Closed walks for free fermions on an infinite decorated chain of three sites per cell

Each site has one fermion mode, and the number of particles is free. H is the sum of h over all shifts of the site numbers by multiples of 3. Enclose the ground-state energy per cell, e₀, for
  (a) h = (−2c₁†c₃ − 2c₂†c₃ − c₃†c₆ + h.c.)
  (b) h = (c₁†c₃ + c₂†c₃ − c₃†c₆ + h.c.) − c₁†c₁ − c₂†c₂ + c₃†c₃
  (c) h = (−c₁†c₃ − c₂†c₃ − c₃†c₆ + h.c.) + 2c₁†c₁ + 2c₂†c₂ + 2c₃†c₃
  (d) h = (−3c₁†c₃ − 3c₂†c₃ − c₃†c₆ + h.c.)

Bounds, including intermediate ones, are rounded outwards (lower ones down, upper ones up). Percentages come from the rounded numbers as printed.

(a) Let T be the one-particle matrix, with traces per cell. Filling its negative levels gives e₀ = (tr T − S)/2, with S = tr |T|. S is bounded through the traces of powers of T, which are sums over closed walks. Here tr T = 0. Applied to each site's unit vector, T, T² and T³ give the nonzero amplitudes (with × marking repeats)
  site 1 (and 2, in another order): {−2}, {2 ×2, 4 ×2}, {−20, −4 ×4, −2 ×2}
  site 3: {−2 ×2, −1 ×2}, {1 ×2, 2 ×4, 10}, {−20 ×2, −19 ×2, −2 ×4, −1 ×2}
Their squared norms add up to tr T² = 2·4 + 10 = 18, tr T⁴ = 2·40 + 118 = 198 and tr T⁶ = 2·472 + 1540 = 2484. By Hölder's inequality, √((tr T²)³/tr T⁴) ≤ S ≤ √(n tr T²) for n sites. That is √(18³/198) ≤ S ≤ √(3·18), or 5.4272 ≤ S ≤ 7.3485.

By the rows' sums of absolute values, every level has a size x between 0 and 6. Sum over the levels a polynomial that is nonnegative there, and whose only odd power is x:
  (x − 2)²(6 − x)(x + 10) = −x⁴ + 72x² − 256x + 240, so S ≤ (−198 + 72·18 + 240·3)/256 = 909/128 ≤ 7.1016
  (x² − 5x + 5)²(x² + 10x + 30) = x⁶ − 35x⁴ + 575x² − 1250x + 750, so S ≤ (2484 − 35·198 + 575·18 + 750·3)/1250 = 6.5232
  x(x − 3)²(6 − x)(2x² + 24x + 81) = −2x⁶ + 117x⁴ − 2349x² + 4374x, so S ≥ (2·2484 − 117·198 + 2349·18)/4374 = 446/81 ≥ 5.5061
Finally, e₀ = −S/2.

Hence −3.2616 ≤ e₀ ≤ −2.7530, a gap of 18% of the upper bound's depth below the spectrum's mean (at 0). A grid of wavevectors gives −2.915 (uncertified).

(b) Here tr T = −1. Applied to each site's unit vector, T, T² and T³ give the nonzero amplitudes
  site 1 (and 2): {−1, 1}, {−1 ×2, 1, 2}, {−2, −1 ×7, 1 ×2, 5}
  site 3: {−1 ×2, 1 ×3}, {−2 ×2, −1 ×4, 1 ×2, 5}, {−10 ×2, −1 ×6, 1 ×4, 3 ×2, 5 ×2, 9}
So tr T² = 2·2 + 5 = 9, tr T⁴ = 2·7 + 39 = 53 and tr T⁶ = 2·38 + 359 = 435. By Hölder's inequality, √(9³/53) ≤ S ≤ √(3·9), or 3.7087 ≤ S ≤ 5.1962.

Now x ≤ 5:
  (2x − 3)²(5 − x)(x + 8) = −4x⁴ + 187x² − 507x + 360, so S ≤ (−4·53 + 187·9 + 360·3)/507 = 2551/507 ≤ 5.0316
  (x² − 4x + 3)²(x² + 8x + 19) = x⁶ − 23x⁴ + 235x² − 384x + 171, so S ≤ (435 − 23·53 + 235·9 + 171·3)/384 = 461/96 ≤ 4.8021
  x(2x − 5)²(5 − x)(8x² + 80x + 225) = −32x⁶ + 1300x⁴ − 18125x² + 28125x, so S ≥ (32·435 − 1300·53 + 18125·9)/28125 ≥ 3.8451
Finally, e₀ = (−1 − S)/2.

Hence −2.9011 ≤ e₀ ≤ −2.4225, a gap of 25% of the upper bound's depth below the spectrum's mean (at −1/2). A grid of wavevectors gives −2.831.

(c) Here tr T = 6. Applied to each site's unit vector, T, T² and T³ give the nonzero amplitudes
  site 1 (and 2): {−1, 2}, {−4, 1 ×3, 5}, {−16, −1 ×6, 6 ×3, 14}
  site 3: {−1 ×4, 2}, {−4 ×4, 1 ×6, 8}, {−19 ×2, −16 ×2, −1 ×6, 6 ×6, 32}
So tr T² = 2·5 + 8 = 18, tr T⁴ = 2·44 + 134 = 222 and tr T⁶ = 2·566 + 2480 = 3612. By Hölder's inequality, √(18³/222) ≤ S ≤ √(3·18), or 5.1254 ≤ S ≤ 7.3485.

Now x ≤ 6:
  (x − 2)²(6 − x)(x + 10) = −x⁴ + 72x² − 256x + 240, so S ≤ (−222 + 72·18 + 240·3)/256 = 897/128 ≤ 7.0079
  (x² − 6x + 7)²(x² + 12x + 43) = x⁶ − 51x⁴ + 1191x² − 3024x + 2107, so S ≤ (3612 − 51·222 + 1191·18 + 2107·3)/3024 = 6683/1008 ≤ 6.6300
  x(x − 3)²(6 − x)(2x² + 24x + 81) = −2x⁶ + 117x⁴ − 2349x² + 4374x, so S ≥ (2·3612 − 117·222 + 2349·18)/4374 = 3922/729 ≥ 5.3799
Finally, e₀ = (6 − S)/2.

Hence −0.3150 ≤ e₀ ≤ 0.3101, a gap of 23% of the upper bound's depth below the spectrum's mean (at 3). A grid of wavevectors gives −0.157.

(d) Here tr T = 0. Applied to each site's unit vector, T, T² and T³ give the nonzero amplitudes
  site 1 (and 2): {−3}, {3 ×2, 9 ×2}, {−60, −9 ×4, −3 ×2}
  site 3: {−3 ×2, −1 ×2}, {1 ×2, 3 ×4, 20}, {−60 ×2, −39 ×2, −3 ×4, −1 ×2}
So tr T² = 2·9 + 20 = 38, tr T⁴ = 2·180 + 438 = 798 and tr T⁶ = 2·3942 + 10280 = 18164. By Hölder's inequality, √(38³/798) ≤ S ≤ √(3·38), or 8.2922 ≤ S ≤ 10.6771.

Now x ≤ 8:
  (x − 3)²(8 − x)(x + 14) = −x⁴ + 139x² − 726x + 1008, so S ≤ (−798 + 139·38 + 1008·3)/726 = 3754/363 ≤ 10.3416
  (x² − 6x + 6)²(x² + 12x + 42) = x⁶ − 54x⁴ + 1188x² − 2592x + 1512, so S ≤ (18164 − 54·798 + 1188·38 + 1512·3)/2592 = 1547/162 ≤ 9.5494
Finally, e₀ = −S/2.

Hence −4.7747 ≤ e₀ ≤ −4.1461, a gap of 15% of the upper bound's depth below the spectrum's mean (at 0). A grid of wavevectors gives −4.301.